Ising model on the bcc lattice, with J₁, J₂, J₃, J₅ and h

The infinite bcc lattice consists of the integer points (x, y, z) with all three coordinates even or all odd, with metric R² = x² + y² + z². Each site has a spin σ = ±1, and H = Σ J σᵢσⱼ − Σ h σᵢ, counting each pair once, with couplings labelled by symmetry class.

class | R² | example | pairs per site
1 | 3 | (0,0,0) to (1,1,1) | 4
2 | 4 | (0,0,0) to (2,0,0) | 3
3 | 8 | (0,0,0) to (2,2,0) | 6
5 | 12 | (0,0,0) to (2,2,2) | 4

Bound the ground-state energy per site, E₀, for (J₁, J₂, J₃, J₅, h) = (−4, −1, 1, 2, 6), (3, 1, −1, 1, 24), (6, −1, 3, 1, 1) and (5, 3, 2, 1, 24).

With spatial averages M = ⟨σ⟩ and C = ⟨σᵢσⱼ⟩, the energy per site is E = 4J₁C₁ + 3J₂C₂ + 6J₃C₃ + 4J₅C₅ − hM. An inequality that holds in every state of a small cluster can be averaged over all the cluster's symmetry images. That makes it a linear constraint on these moments in any configuration, periodic or not. Below, a, b, c, … are the values on a cluster's sites, in order, and brackets give the classes of their pairs. Each step adds a constraint that the last optimum violates, and minimizes E again. The steps were picked from a wider search, with the final certificate known.

For (−4, −1, 1, 2, 6), E = −6M − 16C₁ − 3C₂ + 6C₃ + 8C₅. Term by term, E ≥ −39 at the moments (M, C₁, C₂, C₃, C₅) = (1, 1, 1, −1, −1).
On the pair a (0,0,0), b (2,2,2) [in class 5], L₁ = ⟨(1−a)(1−b)⟩ = 1 − 2M + C₅ ≥ 0. It was −2 at the last optimum; now linear programming gives E ≥ −33 at (0, 1, 1, −1, −1).
On the straight row a (0,0,0), b (1,1,1), c (2,2,2) [ab, bc in class 1; ac in 5], ⟨(a−b+c)²⟩ = 3 − 4C₁ + 2C₅ ≥ 1, as the sum is odd, so L₂ = 1 − 2C₁ + C₅ ≥ 0. It was −2; now E ≥ −23 at (1, 1, 1, −1, 1).
On (0,0,0), (2,2,0) [in class 3], L₃ = ⟨(1−a)(1−b)⟩ = 1 − 2M + C₃ ≥ 0. It was −2; now E ≥ −17 at (0, 1, 1, −1, 1).
On (0,0,0), (2,0,0), (0,2,0) [ab, ac in 2; bc in 3], (b+c−a)² ≥ 1 gives L₄ = 1 − 2C₂ + C₃ ≥ 0. It was −2; now E ≥ −14 at (0, 1, 0, −1, 1).
On (2,0,0), (0,2,0), (0,0,2) [all pairs in class 3], (a+b+c)² ≥ 1 gives L₅ = 1 + 3C₃ ≥ 0. It was −2; now E ≥ −13 at (1/3, 1, 1/3, −1/3, 1).
On the tetrahedron a (2,0,0), b (0,2,0), c (1,1,1), d (0,0,2) [ac, bc, cd in 1; ab, ad, bd in 3], ⟨(a+b−c+d−1)²⟩ = 5 − 4M − 6C₁ + 6C₃ ≥ 1, so L₆ = 2 − 2M − 3C₁ + 3C₃ ≥ 0. It was −8/3; now E ≥ −61/5 at (1/5, 1/5, 1/3, −1/3, −3/5).
On the tetrahedron a (0,0,0), b (2,0,0), c (0,2,0), d (0,0,2) [ab, ac, ad in 2; bc, bd, cd in 3], ⟨(b+c+d−a−1)²⟩ = 5 − 4M − 6C₂ + 6C₃ ≥ 1, so L₇ = 2 − 2M − 3C₂ + 3C₃ ≥ 0. It was −2/5; now E ≥ −59/5 at (1/5, 1/5, 1/5, −1/3, −3/5).
On the regular tetrahedron a (0,0,0), b (2,2,0), c (2,0,2), d (0,2,2) [all pairs in class 3], ⟨(a+b+c+d−1)²⟩ = 5 − 8M + 12C₃ ≥ 1, so L₈ = 1 − 2M + 3C₃ ≥ 0. It was −2/5; now E ≥ −35/3 at (1/3, 1/3, 1/3, −1/9, −1/3).
The certificate is E + 35/3 = L₁ + 7L₂ + (2/3)L₆ + L₇ + (1/3)L₈, in which no term is negative. From above, a search of periodic cells suggests σ = −1 only where 5x − z ≡ 0, 2, 6, 20 mod 24 (12-site cell). Per cell 16 of 48, 12 of 36, 40 of 72 and 32 of 48 pairs are antiparallel, which matches the optimum, so E₀ = −35/3.
Relative to the ordering energy (a uniformly random configuration’s energy minus this one’s), 35/3, the gap went 234%, 183%, 97%, 46%, 20%, 11%, 4.6%, 1.1%, 0, and dropping one constraint reopens it to 2.9% (L₁), 106% (L₂), 2.9% (L₆), 2.9% (L₇) or 1.1% (L₈). For general couplings the multipliers are (h − 4J₃)/2 on L₁, (4J₃ + 8J₅ − h)/2 on L₂, (h − 4J₁ − 4J₃ − 8J₅)/3 on L₆, −J₂ on L₇ and (4J₁ + 3J₂ + 10J₃ + 8J₅ − h)/3 on L₈. Varying h alone, the proof holds for 4 ≤ h ≤ 7. Below 4 the structure is beaten by σ = −1 only where z ≡ 0, 1 mod 4 (4-site cell, B11 order), with moments (0, 0, 1/3, −1/3, −1). Above 7 it is beaten by σ = +1 everywhere, with moments (1, 1, 1, 1, 1).

For (3, 1, −1, 1, 24), E = −24M + 12C₁ + 3C₂ − 6C₃ + 4C₅. With L₁ to L₈, E ≥ −41 at (1, −1, −1, 1, 1).
On (0,0,0), (1,1,1) [in class 1], L₉ = ⟨(1−a)(1−b)⟩ = 1 − 2M + C₁ ≥ 0. It was −2; now E ≥ −25 at (0, −1, −1, 1, −1).
On (0,0,0), (2,0,0), (1,1,1) [ac, bc in 1; ab in 2], (a+b+c)² ≥ 1 gives L₁₀ = 1 + 2C₁ + C₂ ≥ 0. It was −2; now E ≥ −21 at (1/2, 0, −1, 1, 0).
On (0,0,0), (2,0,0) [in class 2], L₁₁ = ⟨(1−a)(1−b)⟩ = 1 − 2M + C₂ ≥ 0. It was −1; now E ≥ −61/3 at (1/3, −1/3, −1/3, 1, −1/3).
On the tetrahedron a (0,0,0), b (2,0,0), c (1,−1,1), d (1,1,1) [ac, ad, bc, bd in 1; ab, cd in 2], ⟨(a+b+c+d−1)²⟩ = 5 − 8M + 8C₁ + 4C₂ ≥ 1, so L₁₂ = 1 − 2M + 2C₁ + C₂ ≥ 0. It was −2/3; now E ≥ −19 at (0, −1, 1, 1, −1).
On (0,0,0), (2,2,0), (0,0,2) [ac in 2; ab in 3; bc in 5], (b+c−a)² ≥ 1 gives L₁₃ = 1 − C₂ − C₃ + C₅ ≥ 0. It was −2; now E ≥ −18 at (1/2, 0, 0, 1, 0).
The certificate is E + 18 = (7/2)L₁ + 5L₉ + (7/2)L₁₂ + (1/2)L₁₃ + (11/2)(1 − C₃). Take σ = −1 only where x + y + z ≡ 0 mod 4 (4-site cell, D0₃ order). Per cell 8 of 16, 6 of 12, 0 of 24 and 8 of 16 pairs are antiparallel, which matches the optimum, so E₀ = −18.
Relative to the ordering energy, 18, the gap went 128%, 39%, 17%, 13%, 5.6%, 0, and dropping one constraint reopens it to 28% (L₉), 13% (L₁₂) or 5.6% (L₁₃). Dropping just L₁ costs nothing. As C₁ = −(1/2)L₁ + (1/2)L₁₂ + (1/2)L₁₃ − (1/2)(1 − C₃), any configuration within ε of E₀ has −(1/7)ε ≤ C₁ ≤ ε.

For (6, −1, 3, 1, 1), E = −M + 24C₁ − 3C₂ + 18C₃ + 4C₅. With L₁ to L₁₃, E ≥ −27 at (0, −2/3, 1/3, −1/3, −1).
On (0,0,0), (2,2,0), (1,1,1) [ac, bc in 1; ab in 3], (a+b+c)² ≥ 1 gives L₁₄ = 1 + 2C₁ + C₃ ≥ 0. It was −2/3; now E ≥ −19 at (0, −1/3, 1/3, −1/3, −1).
On the sites of L₂, (a+b+c)² ≥ 1 gives L₁₅ = 1 + 2C₁ + C₅ ≥ 0. It was −2/3; now E ≥ −49/3 at (0, −1/3, 1/3, −1/3, −1/3).
On the centred tetrahedron a (0,0,0), b (2,2,0), c (1,1,1), d (2,0,2), e (0,2,2) [ac, bc, cd, ce in 1; ab, ad, ae, bd, be, de in 3], ⟨(a+b+c+d+e)²⟩ = 5 + 8C₁ + 12C₃ ≥ 1, so L₁₆ = 1 + 2C₁ + 3C₃ ≥ 0. It was −2/3; now E ≥ −55/4 at (1/4, −1/2, 1/2, 0, 0).
On the sites of L₁₆, ⟨(a+b+2c+d+e−1)²⟩ = 9 − 12M + 16C₁ + 12C₃ ≥ 1, so L₁₇ = 2 − 3M + 4C₁ + 3C₃ ≥ 0. It was −3/4; now E ≥ −27/2 at (0, −1/2, 1/2, 0, 0).
On a (0,0,0), b (2,0,0), c (0,2,0), d (1,1,1), e (0,0,2) [ad, bd, cd, de in 1; ab, ac, ae in 2; bc, be, ce in 3], ⟨(b+c+d+e−a)²⟩ = 5 + 4C₁ − 6C₂ + 6C₃ ≥ 1, so L₁₈ = 2 + 2C₁ − 3C₂ + 3C₃ ≥ 0. It was −1/2; now E ≥ −13 at (0, −1/2, 1/3, 0, 0).
The certificate is E + 13 = (5/2)L₁₄ + 4L₁₅ + (23/6)L₁₆ + (1/3)L₁₇ + L₁₈. Take σ = −1 only where 3x − z ≡ 0, 2 mod 8 (4-site cell). Per cell 12 of 16, 4 of 12, 12 of 24 and 8 of 16 pairs are antiparallel, which matches the optimum, so E₀ = −13.
Relative to the ordering energy, 13, the gap went 108%, 46%, 26%, 5.8%, 3.8%, 0, and dropping one constraint reopens it to 4.3% (L₁₄), 23% (L₁₅), 20% (L₁₆), 1.3% (L₁₇) or 3.8% (L₁₈). For general couplings the multipliers are (6J₁ − 6J₃ − 12J₅ − h)/2 on L₁₄, 4J₅ on L₁₅, (6J₂ + 18J₃ + 12J₅ − 6J₁ − h)/6 on L₁₆, h/3 on L₁₇ and −J₂ on L₁₈. Varying h alone, the proof holds for 0 ≤ h ≤ 6.

For (5, 3, 2, 1, 24), E = −24M + 20C₁ + 9C₂ + 12C₃ + 4C₅. With L₁ to L₁₈, E ≥ −17 at (0, 0, −1, −1/3, −1).
On a (0,0,0), b (2,0,0), c (0,2,0), d (2,2,0), e (1,1,1), f (0,0,2), g (2,0,2), k (0,2,2), l (2,2,2) [ae, be, ce, de, ef, eg, ek, el in 1; ab, ac, af, bd, bg, cd, ck, dl, fg, fk, gl, kl in 2; ad, ag, ak, bc, bf, bl, cf, cl, dg, dk, fl, gk in 3; al, bk, cg, df in 5], ⟨(a+b+c+d+3e+f+g+k+l−2)²⟩ = 21 − 44M + 48C₁ + 24C₂ + 24C₃ + 8C₅ ≥ 1, so L₁₉ = 5 − 11M + 12C₁ + 6C₂ + 6C₃ + 2C₅ ≥ 0. It was −5; now E ≥ −79/7 at (3/7, −1/7, 1/3, −1/21, −1/7).
On the sites of L₁₉, ⟨(a+b+c+d+2e+f+g+k+l−3)²⟩ = 21 − 60M + 32C₁ + 24C₂ + 24C₃ + 8C₅ ≥ 1, so L₂₀ = 5 − 15M + 8C₁ + 6C₂ + 6C₃ + 2C₅ ≥ 0. It was −8/7; now E ≥ −32/3 at (1/3, −1/3, 4/9, 1/9, −1/3).
On a (1,1,−1), b (0,0,0), c (2,0,0), d (0,2,0), e (2,2,0), f (1,−1,1), g (−1,1,1), k (1,1,1), l (3,1,1), m (1,3,1), o (0,0,2), p (2,0,2), r (0,2,2), s (2,2,2), t (1,1,3), add these lines, whose means follow the arrows:
  −3(a + f + g + l + m + t) − 4(b + c + d + e + o + p + r + s) − 6k → −56M
  2(bk + ck + dk + ek + ko + kp + kr + ks) + ab + ac + ad + ae + bf + bg + cf + cl + dg + dm + el + em + fo + fp + go + gr + lp + ls + mr + ms + ot + pt + rt + st → 40C₁
  bc + bd + bo + ce + cp + de + dr + es + op + or + ps + rs − (ak + fk + gk + kl + km + kt) → 6C₂
  2(af + ag + al + am + fg + fl + ft + gm + gt + lm + lt + mt) + be + bp + br + cd + co + cs + do + ds + ep + er + os + pr → 36C₃
  bs + cr + dp + eo → 4C₅
Over 2¹⁵ states the least sum is −26, so L₂₁ = 13 − 28M + 20C₁ + 3C₂ + 18C₃ + 2C₅ ≥ 0. It was −1/3; now E ≥ −53/5 at (1/3, −1/3, 19/45, 2/15, −1/3).
On a (−1,−1,−1), b (1,−1,−1), c (−1,1,−1), d (1,1,−1), e (0,0,0), f (2,0,0), g (0,2,0), k (2,2,0), l (−1,−1,1), m (1,−1,1), o (−1,1,1), p (1,1,1), r (0,0,2), s (2,0,2), t (0,2,2), u (2,2,2), add:
  −2(a + u) − 4(b + c + d + f + g + k + l + m + o + r + s + t) − 14(e + p) → −80M
  12ep + 4(be + ce + de + el + em + eo + fp + gp + kp + pr + ps + pt) + 3(ae + pu) + 2(bf + cg + dk + lr + ms + ot) → 78C₁
  3(dp + ef + eg + er + mp + op) + ab + ac + al + bd + bm + cd + co + fk + fs + gk + gt + ku + lm + lo + rs + rt + su + tu → 36C₂
  3(bp + cp + ek + es + et + lp) + ad + am + ao + bc + bl + cl + dm + do + fg + fr + fu + gr + gu + ks + kt + mo + ru + st → 36C₃
  3(bo + cm + dl + ft + gs + kr) + ap + eu → 20C₅
  2(dr + fo + gm) − (af + ag + ar + du + mu + ou) → 0, in a further class 4, with R² = 11
  2(bt + cs + kl) − (ak + as + at + bu + cu + lu) → 0, in a further class 7, with R² = 19
Over 2¹⁶ states the least sum is −38, so L₂₂ = 19 − 40M + 39C₁ + 18C₂ + 18C₃ + 10C₅ ≥ 0. It was −2/3; now E ≥ −157/15 at (1/3, −1/3, 17/45, 11/90, −1/6).
On a cluster of 15 sites, optimized weights (not listed), checked on all 2¹⁵ states, give L₂₃ = 107 − 230M + 211C₁ + 87C₂ + 102C₃ + 47C₅ ≥ 0. It was −5/2; now E ≥ −2978/285 at (14/57, −14/57, 268/855, −131/1710, −22/57).
The certificate is E + 2978/285 = (193/456)L₁₉ + (839/2280)L₂₀ + (11/57)L₂₁ + (97/570)L₂₂ + (2/285)L₂₃. Take σ = −1 only where 2x + z ≡ 0, 1 mod 5 (5-site cell). Per cell 12 of 20, 6 of 15, 18 of 30 and 12 of 20 pairs are antiparallel, and the moments are (1/5, −1/5, 1/5, −1/5, −1/5), so −2978/285 ≤ E₀ ≤ −51/5. The gap, (97/570)·(6/5) + (2/285)·(32/5) = 71/285, comes from L₂₂ = 6/5 and L₂₃ = 32/5. The search did not close it.
Relative to the ordering energy, 51/5, the gap went 67%, 11%, 4.6%, 3.9%, 2.6%, 2.4%, and dropping one constraint widens it to 3.6% (L₁₉), 9.1% (L₂₀), 2.9% (L₂₁), 3.1% (L₂₂) or 2.6% (L₂₃). The simpler choice of σ = −1 only where z ≡ 0 mod 3 (3-site cell, C11b order) has moments (1/3, −1/3, 5/9, 1/9, −1/3), so the certificate's nonzero terms are L₁₉ = 2/3, L₂₀ = 2/3, L₂₂ = 4/3 and L₂₃ = 4, and it lies (193/456)·(2/3) + (839/2280)·(2/3) + (97/570)·(4/3) + (2/285)·4 = 223/285 above the lower bound.

The searches whose results were kept took 3 s.